Exactly solvable pieces for the mixed-spin (1/2, 5/2) Heisenberg model on the square-kagome lattice with the diagonals of its squares, J = (1, −1/3, 1)

Spins 1/2 (A sites) and 5/2 (B sites) sit on the infinite square-kagome lattice with the diagonals of its squares. Its 2D cell has six sites (A1 to A4, B1, B2), and B2(−1,0) is B2 shifted by (−1,0) cells. Each cell's 14 bonds form three symmetry classes:
class 1, J₁ = 1: A1–B1, A1–B2(−1,0), A2–B1(0,−1), A2–B2, A3–B1(0,−1), A3–B2(−1,0), A4–B1, A4–B2 (making a connected net)
class 2, J₂ = −1/3: A1–A3, A1–A4, A2–A3, A2–A4 (making squares)
class 3, J₃ = 1: A1–A2, A3–A4 (diagonals, making dimers)
H = Σ J Sᵢ·Sⱼ counts each bond once, with ħ = 1. Bound the ground-state energy per site, e.

Decimal bounds are rounded outwards (lower ones down, upper ones up). Gaps and percentages come from the printed numbers.

Let cₖ be the mean of ⟨S·S⟩ over class k. The classes have 4/3, 2/3 and 1/3 bonds per site, so e = (4/3)c₁ − (2/9)c₂ + (1/3)c₃. An operator inequality on a small piece, averaged over its symmetry copies, constrains c₁, c₂ and c₃ in any state. Minimizing e under such constraints gives a lower bound. A piece's sites are numbered as listed, and a sum of spins shares its letter with its quantum number.

Single bonds allow −7/4 ≤ c₁ ≤ 5/4 for spins 1/2 and 5/2 and −3/4 ≤ c₂, c₃ ≤ 1/4 for spins 1/2 and 1/2, so e ≥ −95/36, with the optimum c = (−7/4, 1/4, −3/4).

Stars.
(a) On the two-arm star {A1, B1, B2(−1,0)}, K = S₂+S₃ and T = S₁+K give S₁·K = (1/2)T(T+1) − (1/2)K(K+1) − 3/8, with minimum −3 at (K, T) = (5, 9/2) (next −5/2 at (4, 7/2), then −2 at (3, 5/2)). Its two bonds of class 1 give 2c₁ ≥ −3, which the last optimum's −7/2 violates.
(b) On the three-arm star {A1, A2, B1, B2(−1,0)}, K = S₂+S₃+S₄ and T = S₁+K give S₁·K = (1/2)T(T+1) − (1/2)K(K+1) − 3/8, with minimum −13/4 at (K, T) = (11/2, 5) (next −11/4 at (9/2, 4), then −9/4 at (7/2, 3)). Its bonds 1–3, 1–4 (class 1) and 1–2 (class 3) give 2c₁ + c₃ ≥ −13/4, which the last optimum's −17/4 violates.
By c₂ ≤ 1/4, (a) and (b), e = (2/9)(−c₂) + (1/3)(2c₁) + (1/3)(2c₁ + c₃) ≥ −1/18 − 1 − 13/12 = −77/36, now at c = (−3/2, 1/4, −1/4).

Simplices gain nothing, as c = (−3/2, 1/4, −1/4) still satisfies both inequalities kept for these pieces: 2c₁ + c₂ ≥ −13/4, from equal weights on the triangle {A1, A4, B1}; and 2c₂ + c₃ ≥ −3/4, from equal weights on the triangle {A1, A2, A4}.

Complete multipartite pieces gain nothing, as c = (−3/2, 1/4, −1/4) still satisfies all 4 inequalities kept for these pieces, which aren't listed here.

Pieces with weighted inner bonds.
(c) On the triangle {A1, A3, A4}, K = S₂+S₃ and T = S₁+K give −2S₁·K + S₂·S₃ = −T(T+1) + (3/2)K(K+1), with minimum −3/4 at (K, T) = (0, 1/2) and (1, 3/2) (next 9/4 at (1, 1/2)). Its bonds 1–2, 1–3 (class 2) and 2–3 (class 3), counted with their weights, give −4c₂ + c₃ ≥ −3/4, which the last optimum's −5/4 violates.
(d) On the tailed triangle {A1, B1, A3, B2(−1,0)}, K = S₃+S₄, L = S₂+K and T = S₁+L give 6S₁·L + S₃·S₄ = 3T(T+1) − 3L(L+1) + (1/2)K(K+1) − 7, with minimum −73/4 at (K, L, T) = (2, 9/2, 4) and (3, 11/2, 5) (next −61/4 at (2, 7/2, 3) and (3, 9/2, 4)). Its bonds 1–2, 1–4, 3–4 (class 1) and 1–3 (class 2), counted with their weights, give 13c₁ + 6c₂ ≥ −73/4, which the last optimum's −18 satisfies.
(e) On the bow tie {A1, A3, B2(−1,0), A4, B1}, K = S₂+S₃, L = S₄+S₅, M = K+L and T = S₁+M give 6S₁·M + S₄·S₅ + S₂·S₃ = 3T(T+1) − 3M(M+1) + (1/2)L(L+1) + (1/2)K(K+1) − 47/4, with minimum −37/2 at (K, L, M, T) = (2, 2, 4, 7/2), (2, 3, 5, 9/2) and (3, 3, 6, 11/2) (next −31/2), up to swapping like groups of sites. Its bonds 1–3, 1–5, 2–3, 4–5 (class 1) and 1–2, 1–4 (class 2), counted with their weights, give 14c₁ + 12c₂ ≥ −37/2, which the last optimum's −18 satisfies.
By (c), (d) and (e), e = (1/3)(−4c₂ + c₃) + (1/162)(13c₁ + 6c₂) + (29/324)(14c₁ + 12c₂) ≥ −1/4 − 73/648 − 1073/648 = −109/54, now at c = (−3/2, 5/24, 1/12).

Trial states give upper bounds.
Put B1 and B2 down and A1, A2, A3 and A4 up in every cell. Then 8 of 8, 0 of 4 and 0 of 2 bonds are antiparallel, so c = (−5/4, 1/4, 1/4) and e ≤ −59/36 < −1.6388.
On each antiparallel bond, with i up and j down, now apply exp(−2iθ SˣᵢSʸⱼ), and write s = sin θ, u = cos θ. These gates commute, and a partner of spin S shortens a site's mean spin by u^(2S). Summing 2S over a site's partners gives m = 10 (A1, A2, A3, A4) and 4 (B1, B2). With g = uᵐ⁻¹, a gated bond's ⟨S·S⟩ is multiplied by gᵢgⱼ + s(gᵢ + gⱼ), and any other's by u^(2S) for each partner that its ends don't share:
  c₁ = −(5/4)u¹² − (5/4)su³ − (5/4)su⁹
  c₂ = (1/4)u¹⁰
  c₃ = (1/4)u²⁰
At s = 0.16, c ≈ (−1.4402, 0.2196, 0.1929) and e ≤ −1.9047.

Each row keeps the pieces above it, except in the last column. Gaps run from the exact fractions above to the −1.9047 of the gated state, relative to its magnitude.
pieces added | inequalities kept for these pieces (the strongest for each left side) | e ≥ | gap | e ≥ from these and single bonds
single bonds | 6 | −2.6389 | 39% | −2.6389
stars | 13 | −2.1389 | 12% | −2.1389
simplices | 2 | −2.1389 | 12% | −2.6389
complete multipartite pieces | 4 | −2.1389 | 12% | −2.6389
pieces with weighted inner bonds | 65 | −2.0186 | 6.0% | −2.0186
Of the inequalities kept in all rows together, 77 aren't printed above, as no bound in the table needs them.

So −2.0186 ≤ e ≤ −1.9047. The gated state leaves slack 0.0645 in (c), 0.8450 in (d) and 0.9724 in (e). Multiplied by 1/3, 1/162 and 29/324, that is 19%, 5% and 76% of the gap of 0.1139. With e ≤ −1.9047, single bonds and the lettered inequalities force −1.500 ≤ c₁ ≤ −1.241; c₂ ≥ −0.076.

Varying J₃ alone also uses:
  14c₁ + 12c₂ + 6c₃ ≥ −20, from weights 6 (1–2, 1–3, 1–4, 1–5, 1–6) and 1 (3–4, 5–6) on the 6-site piece {A1, A2, A3, B2(−1,0), A4, B1}
The bound is then a broken line:
J₃ | optimal c | e ≥
0 to 1/6 | (−3/2, 1/4, 1/4) | −37/18 + (1/12)J₃
1/6 to 43/42 | (−3/2, 5/24, 1/12) | −221/108 + (1/36)J₃
43/42 to 2 | (−10/7, 1/8, −1/4) | −487/252 − (1/12)J₃